Is there a complete gap above band 1 of a face-centred cubic lattice with space group F4̄3m?

An atom in the infinite continuum has H = −∇² + V with

V = 4 cos x cos y cos z − 5 sin x sin y sin z − 1.5 (cos 2x + cos 2y + cos 2z).

Lengths are in units of a/2π and energies of (2πħ/a)²/2m, for a cube of side a. Reciprocal vectors G = (h, j, l) have integer entries that are all even or all odd, and |G|² = h² + j² + l². Bound Δ = min E₂(k) − max E₁(k), over the whole Brillouin zone of the primitive cell.

Bounds are rounded outwards (lower ones down, upper ones up), and squared distances are rounded up. Percentages and bounds on Δ come from the printed numbers, unless marked “before rounding” or “by slope”.

Term by term V ≥ −(4×1 + 5×1 + 1.5×3) = −13.5, and subdividing the cell proves V ≥ v = −8.51. Treated as separate oscillators (uncertified), the wells give Δ ≈ 4.3.

well at (in units of π) | per primitive cell | V | curvatures κ | quanta √(2κ) | lowest level
(0, 0, 1) | 1 | −8.50 | 10.0, 10.0, 10.0 | 4.47, 4.47, 4.47 | −1.80
(0, 0, 0) | 1 | −0.50 | 2.00, 2.00, 2.00 | 2.00, 2.00, 2.00 | 2.50

Symmetry and time reversal leave 1/48 of the zone, a polyhedron with corners Γ = (0, 0, 0), L = (1/2, 1/2, 1/2), X = (1, 0, 0), U = (1, 1/4, 1/4), K = (3/4, 3/4, 0) and W = (1, 1/2, 0), where |k|² ≤ 5/4. Plane waves up to a cutoff give upper bounds. On the rest H(k) ≥ d(G) = (|G| − |k|max)² − 8.51. If every d exceeds 0.9, subtracting Σ V|G⟩⟨G|V/(d − 0.9) over them (Schur) gives a lower matrix, whose levels below 0.9 are lower bounds at every k. Where a coarse search puts the edges, the two matrices give:

G² up to | waves | least d | E₁ at W | E₂ at L
8 | 27 | (√11 − 1.12)² − 8.51 ≈ −3.7 | ≤ −2.05, no lower bound | ≤ 0.33, no lower bound
16 | 65 | (√19 − 1.12)² − 8.51 ≈ 2.0 | [−3.83, −2.50] | [−0.79, 0.07]
27 | 169 | (√32 − 1.12)² − 8.51 ≈ 12.1 | [−2.5653, −2.5628] | [0.0279, 0.0296]

With 169 waves, the symmetry points and corners show that Δ ≤ 0.03 + 2.57 = 2.6:

k | levels for V = 0 | E₁ | E₂
Γ | 0, 3 (×8) | [−2.64, −2.63] | [0.82, 0.83]
L | 3/4 (×2) | [−2.59, −2.58] | [0.02, 0.03]
X | 1 (×2) | [−2.57, −2.56] | [0.07, 0.09]
W | 5/4 (×4) | [−2.57, −2.56] | [0.10, 0.11]
U | 9/8 (×3) | [−2.57, −2.56] | [0.09, 0.10]

In between, use that H(k) − |k|² is affine in k. Cut the domain into eight cells and freeze the lowest state of each centre. Its energy is at least E₁ and convex in k, so the corners prove E₁ ≤ −2.29:

corners (worst 6 cells) | top Ritz value there
Γ, L, K, (1/2, 1/4, 0) | −2.30, −2.41, −2.29, −2.56
Γ, L, U, (1/2, 1/4, 0) | −2.30, −2.41, −2.29, −2.56
(1/2, 0, 0), X, (1/2, 1/8, 1/8), (1/2, 1/4, 0) | −2.57, −2.39, −2.57, −2.55
(1/2, 1/4, 0), L, K, W | −2.47, −2.40, −2.48, −2.44
(1/2, 1/4, 0), L, U, W | −2.47, −2.41, −2.47, −2.44
(1/2, 1/4, 0), X, U, W | −2.43, −2.48, −2.51, −2.47

For E₂, cut the domain afresh, and in each cell add to the lower matrix a large multiple of the projector on the centre's lowest state. That has rank one, so the least eigenvalue μ is still at most E₂. For any point c, μ − |k − c|² is concave in k, so its least value at the corners bounds the whole cell. With rounded entries this gives E₂ ≥ −0.14:

corners (worst 6 cells) | μ there | c | squared distance to c | least difference
Γ, L, (1/2, 1/8, 1/8), (1/2, 1/4, 0) | 0.64, −0.14, 0.21, 0.18 | L | 0.75, 0, 0.29, 0.32 | −0.14
Γ, L, (3/8, 3/8, 0), (1/2, 1/4, 0) | 0.64, −0.14, 0.19, 0.18 | L | 0.75, 0, 0.29, 0.32 | −0.14
Γ, X, U, (1/2, 1/4, 0) | 0.47, −0.05, −0.04, 0.19 | (0.76, 0.12, 0.12) | 0.61, 0.09, 0.10, 0.10 | −0.14
(1/2, 1/8, 1/8), L, U, (1/2, 1/4, 0) | 0.18, −0.02, −0.01, 0.17 | (0.74, 0.38, 0.38) | 0.19, 0.09, 0.11, 0.22 | −0.12
(1/2, 1/4, 0), L, K, W | 0.12, 0.01, 0.06, 0.04 | (0.74, 0.5, 0.26) | 0.19, 0.12, 0.14, 0.14 | −0.11
(1/2, 1/4, 0), L, U, W | 0.12, 0.01, 0.04, 0.05 | (0.73, 0.5, 0.27) | 0.19, 0.11, 0.14, 0.15 | −0.10

Conversely, E₁ ≥ −2.5653 at W and E₂ ≤ 0.0296 at L, so Δ ≤ 2.5949. The slack is the distance to that, as a share of its size. Now bisect the worst cell repeatedly, each half keeping its parent's bound if that is better. Here the corner values and distances aren't rounded. For comparison, the last column uses only that √(E + 8.51) has slope at most 1 in k, with at least as many cells.

cells | max E₁ ≤ | min E₂ ≥ | Δ ≥ | slack | time | Δ ≥, by slope
3 + 3 | −2.03 | −0.19 | 1.84 | 29% | 0.2 s | −5.65
8 + 8 | −2.29 | −0.14 | 2.15 | 17% | 0.8 s | −3.59
40 + 40 | −2.47 | −0.01 | 2.46 | 5.2% | 4.8 s | −0.64
200 + 200 | −2.546 | 0.027 | 2.573 | 0.84% | 23 s | 0.88
800 + 200 | −2.5589 | 0.0279 | 2.5868 | 0.31% | 35 s | 1.57

So 2.5868 ≤ Δ ≤ 2.5949, and the gap is complete. Before rounding, the cutoff's uncertainty in the two levels behind the upper bound makes up 50% of this interval. The cells that could still hold the edges are too spread out to locate them. The oscillator estimate is about 1.7 times the gap.

The same proof at other depths gives:

V scaled by | max E₁ | min E₂ | Δ
0.25 | [0.64, 0.65] | [0.79, 0.81] | [0.14, 0.17]
0.5 | [−0.26, −0.23] | [0.65, 0.67] | [0.88, 0.93]
0.75 | [−1.34, −1.32] | [0.41, 0.42] | [1.73, 1.76]
1 | [−2.5653, −2.5589] | [0.0279, 0.0296] | [2.5868, 2.5949]